Bottom of the lowest band, from local energies, in a base-centred orthorhombic lattice with space group Cccm

A particle in the infinite continuum has H = −∇² + V, where

V = −0.8 C₁ + C₂
C₁ = cos x cos y
C₂ = sin x sin y cos z

The coordinates are the phases bᵢ·r of the conventional cell's reciprocal basis, so ∇² = ∂x² + 1.5∂y² + 0.5∂z², with energies in units of ħ²b₁²/2m. Reciprocal vectors G = (h, j, l) have integer entries with h + j even, and |G|² = h² + 1.5j² + 0.5l². Bound the least energy E₀, which is measured from V's mean.

Bounds are rounded outwards (lower ones down, upper ones up). Percentages come from the printed numbers.

Term by term V ≥ −(0.8×1 + 1×1) = −1.8, and subdividing the cell proves V ≥ v = −1.01. To improve on E₀ ≥ −1.01, write H = (∇ + ∇S)†·(∇ + ∇S) + ε, with S real and periodic. Here ε = V + ∇²S − |∇S|² is the local energy of exp(−S). The first term is nonnegative and annihilates exp(−S), so min ε ≤ E₀ ≤ max ε (Barta).

Build S from C₁ and C₂. Each symmetrized wave C below has −∇²C = tC, so its coefficient in ∇Cᵢ·∇Cⱼ is that in CᵢCⱼ times (tᵢ + tⱼ − t)/2.

wave | t | size at most
C₁ | 2.5 | 1
C₂ | 3 | 1
C₃ = cos 2z | 2 | 1
C₄ = cos 2x | 4 | 1
C₅ = cos 2x cos 2z | 6 | 1
C₆ = cos 2y | 6 | 1
C₇ = cos 2y cos 2z | 8 | 1
C₈ = cos 2x cos 2y | 10 | 1
C₉ = sin 2x sin 2y cos z | 10.5 | 1
C₁₀ = cos 2x cos 2y cos 2z | 12 | 1

C₁² = 1/4 + (1/4) C₄ + (1/4) C₆ + (1/4) C₈, so |∇C₁|² = 5/8 + (1/8) C₄ − (1/8) C₆ − (5/8) C₈
C₁C₂ = (1/4) C₉, so ∇C₁·∇C₂ = −(5/8) C₉
C₂² = 1/8 + (1/8) C₃ − (1/8) C₄ − (1/8) C₅ − (1/8) C₆ − (1/8) C₇ + (1/8) C₈ + (1/8) C₁₀, so |∇C₂|² = 3/8 + (1/4) C₃ − (1/8) C₄ + (1/8) C₇ − (1/4) C₈ − (3/8) C₁₀

For S = s₁C₁ + s₂C₂, ε has mean −0.625 s₁² − 0.375 s₂², and its terms include C₁ times −0.8 − 2.5 s₁ and C₂ times 1 − 3 s₂.

The coefficients −0.32 and 1/3 would make ∇²S cancel V. Tuned for a term-by-term estimate, S = −0.32 C₁ + 0.33 C₂ gives
ε = −0.1048375 + 0.01 C₂ − 0.027225 C₃ + 0.0008125 C₄ + 0.0128 C₆ − 0.0136125 C₇ + 0.091225 C₈ − 0.132 C₉ + 0.0408375 C₁₀.
The waves add up to at most 0.3286 in size, so E₀ ≥ −0.434.

Tuned for the true minimum, S = −0.27 C₁ + 0.29 C₂ gives
ε = −0.0771 − 0.125 C₁ + 0.13 C₂ − 0.021025 C₃ + 0.0014 C₄ + 0.0091125 C₆ − 0.0105125 C₇ + 0.0665875 C₈ − 0.097875 C₉ + 0.0315375 C₁₀.
At (π/2, 0, 0), ε ≈ −0.199, and subdivision proves −0.221 ≤ ε ≤ 0.14 everywhere.

Since min ε is concave in S, it can be maximized numerically, and then proved by subdivision. The listed waves join S in order of their terms' sizes in the last ε above. The shortfall is measured from the upper end of −0.102880 ≤ E₀ ≤ −0.102879, which Ritz's method and a Schur complement give in 647 fully symmetric functions (the ground state is positive, so it has that symmetry).

waves in S | rounded coefficients of C₁, C₂ | E₀ ≥ | relative shortfall | time
C₁ and C₂ | −0.26, 0.28 | −0.219 | 113% | 0.1 s
+ C₈, C₉ | −0.29, 0.32 | −0.151 | 47% | 0.3 s
+ C₃, C₇, C₁₀ | −0.30, 0.32 | −0.124 | 21% | 2.3 s
+ C₄, C₅, C₆ | −0.31, 0.32 | −0.117 | 14% | 0.6 s
+ 10 more from the previous row's ε | −0.31, 0.33 | −0.1045 | 1.6% | 0.7 s
+ 20 more from the previous row's ε | −0.31, 0.33 | −0.10310 | 0.21% | 1.8 s

Add one wave to C₁ and C₂ and optimize again, for six of the eight others. C₃ with a rounded coefficient of −0.021 gives E₀ ≥ −0.182 (removing 32% of the shortfall), C₆ with −0.00049 gives −0.216 (2.6%) and C₇ with −0.00038 gives −0.216 (2.6%). C₈, C₉ and C₁₀ each remove little or nothing.

Second-order perturbation theory gives −0.8²×(1/4)/2.5 − 1²×(1/8)/3 ≈ −0.1057, which is provably too low, by about 2.7% of |E₀|.